Two-sided bounds on the ionization energies of sulfine

Sulfine, H₂CSO, has a symmetric H₂C–S unit in the yz plane, with z pointing from C to S, and O turned about z by τ from the +y side. It has C–H = 1.09 Å, C–S = 1.62 Å, S–O = 1.50 Å, ∠HCS = 119°, ∠CSO = 114° and τ = 0°. Ĥ is the Coulomb Hamiltonian of 8 electrons (24 more are frozen) in 8 orbitals: 2a″² 12a′² 13a′² 3a″² of Hartree–Fock (RHF) in cc-pVDZ, and the span of their 4 most occupied MP2 natural virtuals. Its rounded integrals define a finite-basis problem, not the continuum one. Energies are in eV, with totals counted from E(RHF) = −511.333 Eh. The Fock levels are 2a″ −15.23 (47% on S), 12a′ −14.52 (51% on O), 13a′ −11.48 (62% on O), 3a″ −10.08 (45% on C), 4a″ 2.84 (47% on C), 14a′ 14.02 (57% on S), 15a′ 19.26 and 5a″ 28.68. Percentages are uncertified weights of orbitals on sets of like atoms and, below, of vectors in excitations i → a of the RHF determinant (only the largest are listed).

ψ is the lowest of 900 ¹A′ states (in Cs). Bound the vertical ionization energies I₁ ≤ I₂ ≤ …, counted within each symmetry, to ²A″ and ²A′ states of H₂CSO⁺ in the same orbitals, with trial spaces of up to n + 1 holes and n particles (1h, 2h1p, …) and sharp floors under higher levels. Bounds are rounded outwards. Widths are taken from the printed bounds; other table entries, intermediate steps and diagnostics use unrounded values.

As exceptions, the intervals for I + ε and comparisons between bounds come from the printed numbers. In the tables, the Ritz value θ₁ is an upper bound, and so is rounded up.

A converged Temple bound fixes ψ's energy at −2.7919. Counted from there, Ritz values θ_j are upper bounds on I_j. Let W be the Gram matrix of their residuals, with W₁₁ = σ₁². Let β_m be level m + 1, rounded down after an untimed diagonalization and proved by a Cholesky factorization, so that I_(m+1) ≥ β_m. If θ_m < β_m, the eigenvalues of the m×m matrix θ_j δ_jk − W_jk/√((β_m − θ_j)(β_m − θ_k)) are lower bounds on I₁ to I_m (Lehmann; Temple for m = 1).

²A″ has 1176 states, beginning with 88% 3a″ hole, 53% 2a″ hole, 51% 3a″² → 4a″ and 72% 13a′² → 4a″, and β₁ = 13.19, β₂ = 16.29 and β₃ = 17.95. The bare 3a″ hole has θ = 10.080 + 2.792, and 32% of its variance is from 2h1p terms; its largest part is 9.3% 12a′ 13a′ 3a″ → 14a′ 15a′. At 3h2p, θ₁ = 9.995, θ₂ = 13.543, W₁₁ = 14.16, W₂₂ = 20.64 and |W₁₂| = 1.561. Temple gives I₁ ≥ 9.995 − 14.16/(13.19 − 9.995) ≈ 5.56. For m = 2 the diagonal is 9.995 − 14.16/6.295 = 7.75 and 13.543 − 20.64/2.747 = 6.03, and the coupling 1.561/√(6.295×2.747) = 0.375, so I₁ ≥ 5.95 and I₂ ≥ 7.82.
space | size | ms | θ₁ | σ₁ | I₁ ≥ (m = 1) | I₁ ≥ (m = 2) | I₁ ≥ (m = 3) | I₂ without β₁
1h | 2 | 2 | 12.88 | 11.4 | −396 | – | – | ≤ 18.03
2h1p | 34 | 2 | 11.24 | 7.88 | −20.54 | −122 | – | [0.75, 15.52]
3h2p | 206 | 3 | 10.00 | 3.76 | 5.56 | 5.95 | −15.36 | [8.18, 13.55]
4h3p | 588 | 16 | 9.84 | 1.95 | 8.70 | 9.00 | 9.26 | [11.74, 13.29]
5h4p | 970 | 72 | 9.797 | 0.647 | 9.673 | 9.731 | 9.741 | [13.104, 13.196]
6h5p | 1142 | 120 | 9.7925 | 0.189 | 9.7819 | 9.7869 | 9.7880 | [13.176, 13.192]
At 6h5p, m = 3 is 2.4 times as tight as Temple. At 3h2p, m = 3 is 5.7 times looser than Temple.

²A′ has 1176 states, beginning with 85% 13a′ hole, 80% 12a′ hole, 77% 13a′ 3a″ → 4a″ and 75% 12a′ 3a″ → 4a″, and β₁ = 14.02, β₂ = 14.78 and β₃ = 17.66. The bare 13a′ hole has θ = 11.475 + 2.792, and 34% of its variance is from 2h1p terms; its largest part is 6.3% 13a′ 3a″² → 4a″². At 3h2p, Temple gives I₁ ≥ 11.001 − 4.242²/(14.02 − 11.001) ≈ 5.04.
space | size | ms | θ₁ | σ₁ | I₁ ≥ (m = 1) | I₁ ≥ (m = 2) | I₁ ≥ (m = 3) | I₂ without β₁
1h | 2 | 2 | 14.27 | 11.8 | – | – | – | ≤ 17.31
2h1p | 34 | 2 | 12.36 | 7.74 | −23.56 | – | −255 | [−38.33, 16.12]
3h2p | 206 | 3 | 11.01 | 4.24 | 5.04 | −19.35 | −0.98 | [8.14, 14.29]
4h3p | 588 | 16 | 10.77 | 1.96 | 9.57 | 6.19 | 10.17 | [12.30, 14.10]
5h4p | 970 | 72 | 10.717 | 0.709 | 10.564 | 10.592 | 10.644 | [13.88, 14.03]
6h5p | 1142 | 150 | 10.7119 | 0.199 | 10.6999 | 10.7020 | 10.7061 | [14.005, 14.022]
At 5h4p, m = 3 is 2.1 times as tight as Temple. At 3h2p, m = 2 is 5.1 times looser than Temple.

The best bounds, including those from β, compare with Koopmans' theorem (ε is the Fock level, as rounded) as follows, for the distinct tabulated levels enclosed to within 2 eV:
state | largest part | I | width/I | Koopmans' −ε | I + ε
1 ²A″ | 88% 3a″ hole | [9.7880, 9.7925] | 0.046% | 10.08 | [−0.2920, −0.2875]
1 ²A′ | 85% 13a′ hole | [10.7061, 10.7119] | 0.054% | 11.48 | [−0.7739, −0.7681]
2 ²A″ | 53% 2a″ hole | [13.19, 13.192] | 0.015% | 15.23 | [−2.040, −2.038]
2 ²A′ | 80% 12a′ hole | [14.02, 14.022] | 0.014% | 14.52 | [−0.500, −0.498]

So 2 ²A″ lies at least 0.828 eV below 2 ²A′, against Koopmans' order.